The hyperfine ground state of a colour centre with 6 nuclei

A spin 1, S₁, has H = Σ A S₁·I (model values, MHz) with 1 × ¹⁴N (I = 1, A = 20), 2 × ¹³C (I = 1/2, A = 8) and 3 × ¹³C (I = 1/2, A = 2). Bound the lowest energy E₀.

Bounds are rounded outwards (lower ones down, upper ones up), term by term in the sums for δ. Errors come from the printed bounds.

E₀ is at least the sum of the minima of H's parts, and for spins a ≤ b a dot product lies between −a(b+1) and ab. Nucleus by nucleus, E₀ ≥ −20×1×(1 + 1) − 2×8×(1/2)×(1 + 1) − 3×2×(1/2)×(1 + 1) = −62.

Call the groups' total spins S₂ to S₄. A star of bonds has no sign problem, so by Perron–Frobenius the ground state has each at its largest size, K = 1 for S₂, 2×1/2 = 1 for S₃ and 3×1/2 = 3/2 for S₄. Lieb–Mattis gives its total spin, S = |1 + 1 + 3/2 − 1| = 5/2. The collinear state gives E₀ ≤ −1×(20×1 + 8×1 + 2×3/2) = −31, and group by group E₀ ≥ −20×1×(1 + 1) − 8×1×(1 + 1) − 2×1×(3/2 + 1) = −61.

Slice the couplings into nested layers, each with one coupling to a sum of spins S(…):
  12 S₁·S₂ ≥ −12×1×(1 + 1) = −24
  6 S₁·S(2,3) ≥ −6×1×(2 + 1) = −18
  2 S₁·S(2,3,4) ≥ −2×1×(7/2 + 1) = −9
So E₀ ≥ −51.

Split S₁ into 2 spins 1/2, and minimize each alone. For spin 1/2 and A > 0 the ground state has every group up and the central spin down, mixed with single flip-flops. Its energy is −ΣAK/2 − δ, where the secular equation reads δ = Σ A²K/(2ΣAK + 2δ − A). Here 2ΣAK = 62 and A²K = 20²×1 = 400, 8²×1 = 64, 2²×3/2 = 6. The right side falls with δ, so upper and lower bounds alternate, starting from half the largest A:
  δ ≤ 10 gives δ ≥ 400/62 + 64/74 + 6/80 ≥ 6.451 + 0.864 + 0.075 = 7.39
  δ ≥ 7.39 gives δ ≤ 400/56.78 + 64/68.78 + 6/74.78 ≤ 7.045 + 0.931 + 0.081 = 8.057
  δ ≤ 8.057 gives δ ≥ 400/58.114 + 64/70.114 + 6/76.114 ≥ 6.883 + 0.9127 + 0.0788 = 7.8745
  δ ≥ 7.8745 gives δ ≤ 400/57.749 + 64/69.749 + 6/75.749 ≤ 6.9266 + 0.9176 + 0.0793 = 7.9235
So E₀ ≥ −2×(62/4 + 7.9235) = −46.847.

From above, couple spins of sizes a and b to c (a ⊗ b → c), step by step. In a coupled state Sᵢ acts as gᵢS(X) (projection theorem), with g = 1 at first. Joining X to Y adds the energy G times the product S(X)·S(Y), where G = Σ A gᵢgⱼ over the bonds between them:
  Align S(2,3) to 2: g = 1/2.
  S₁ with S(2,3), 1 ⊗ 2 → 1: product (2 − 2 − 6)/2 = −3, G = 20×(1/2) + 8×(1/2) = 14, energy −42; g scales by (2 − 3)/2 = −1/2 and 3/2.
  S(1,2,3) with S₄, 1 ⊗ 3/2 → 5/2: product (8.75 − 2 − 3.75)/2 = 1.5, G = 2×(−1/2) = −1, energy −1.5.
So E₀ ≤ −42 − 1.5 = −43.5, with S = 5/2.

Diagonalizing 10 states certifies −45.883 ≤ E₀ ≤ −45.882 MHz. Measured from the upper end, and relative to the 14.882 that it gains below the collinear state, the errors are 108% for nuclei, 102% for groups, 34% for layers, 6.5% for δ and 16% for the coupled state. At total Sᶻ = 5/2, ⟨Sᶻ⟩ ≈ −0.510 for S₁, 0.592 for S₂, 0.924 for S₃ and 1.494 for S₄.